A strict-correlation bound on the ground state of three electrons hopping on 6 sites of a simple cubic lattice

A finite lattice model has three spin-polarized electrons, at most one per site. The sites are A (0,1,0), B (0,1,1), C (0,0,2), D (0,1,2), E (1,1,2), F (0,1,3). The screened pair energy 200 exp(−r/2)/r is rounded to w = 121, 70, 37, 29, 15 at squared distances r² = 1, 2, 4, 5, 9. An attraction −w to D (−170 on the site itself) gives the rounded site energies v = A −37, B −121, C −121, D −170, E −121, F −121. With n_i counting the particles on site i, the Hamiltonian is Ĥ = T + Σ v_i n_i + W, where W is the total repulsion and T hops with amplitude −t = −50 along the bonds AB, BD, CD, DE, DF. E₀ is its lowest eigenvalue.

Bounds are rounded outwards (lower ones down, upper ones up). Gaps come from the printed numbers.

The pair energies are
    B  C   D   E   F
A 121 29  37  29  15
B     70 121  70  37
C        121  70  70
D            121 121
E                 70

Upper bounds. Without hopping, a best configuration (list of occupied sites) is BCF, with repulsion 70 + 37 + 70 = 177 and site energy −363, so E₀ ≤ −186. A trial vector from diagonalizing 20 states gives E₀ ≤ −302.38, with ⟨n⟩ = A 0.47, B 0.52, C 0.35, D 0.40, E 0.35, F 0.90 (rounding makes them total 2.99). Gaps are relative to the 116.38 that hopping gains.

Lower bounds. For any potential u, Ĥ = (T + Σ (v_i + u_i) n_i) + (W − Σ u_i n_i). The first part describes free fermions, and is at least the sum of its lowest filled levels, which are rounded down here. The second is classical, and is at least its minimum over the 20 configurations.
1. Take u = 0. The filled levels sum to −249.68 − 139.61 − 121.00 = −510.29. The classical minimum is 114, at ACF (tied with AEF). So E₀ ≥ −396.29 (gap 81%).
2. Take u = −v, which leaves bare hopping. The filled levels sum to −103.72 − 41.75 + 0.00 = −145.47. The classical minimum is 177 − 363 = −186, at BCF (tied with BEF). So E₀ ≥ −331.47 (gap 25%).
3. Take the mean field of the trial occupations, Σ_{j≠i} w_ij ⟨n_j⟩, rounded and shifted: u = (0, 76, 74, 162, 74, 12). The filled levels sum to −149.33 − 97.79 − 72.84 = −319.96. The classical minimum is 187 − 236 = −49, at ACD (tied with ADE). So E₀ ≥ −368.96 (gap 57%).
4. Maximize over u, which is Kohn–Sham theory with the strictly correlated functional, and round: u = (0, 71, 86, 153, 86, 72). The filled levels sum to −136.15 − 82.69 − 44.14 = −262.98. The classical minimum is 187 − 239 = −52, at ACD (tied with ADE, ADF, BCF and BEF). So E₀ ≥ −314.98 (gap 11%).

Before u is rounded, mixtures of the free ground states and of the classical minima share one density, A 0.44, B 0.56, C 0.34, D 0.44, E 0.34, F 0.89 (uncertified; rounding makes them total 3.01). The determinant of the filled levels is itself a trial state, with energy at most −300.2. The gap of 12.60 has two sources: the trial vector lies 1.71 above step 4's sum of levels and 10.89 above its classical minimum. Eight of the vector's likeliest configurations are
configuration | repulsion W | Σu | W − Σu above its minimum | probability
BCF | 70 + 37 + 70 = 177 | 229 | 0 | 0.169
BEF | 70 + 37 + 70 = 177 | 229 | 0 | 0.169
ADF | 37 + 15 + 121 = 173 | 225 | 0 | 0.157
BDF | 121 + 37 + 121 = 279 | 296 | 35 | 0.129
ACF | 29 + 15 + 70 = 114 | 158 | 8 | 0.125
AEF | 29 + 15 + 70 = 114 | 158 | 8 | 0.125
ACD | 29 + 37 + 121 = 187 | 239 | 0 | 0.027
ADE | 37 + 29 + 121 = 187 | 239 | 0 | 0.027

Changing the hopping, with u optimized anew and each gap relative to that hopping's gain:
t | E₀ ≥, with u = 0 | E₀ ≥, best u | E₀ ≤ | gap
2 | −298.4 | −186.976 | −186.434 | 125%
8 | −303.4 | −197.81 | −192.79 | 74%
20 | −324.1 | −229.40 | −219.59 | 29%
50 | −396.3 | −314.98 | −302.38 | 11%
80 | −477.4 | −401.77 | −388.33 | 6.6%
200 | −818.9 | −750.38 | −735.97 | 2.6%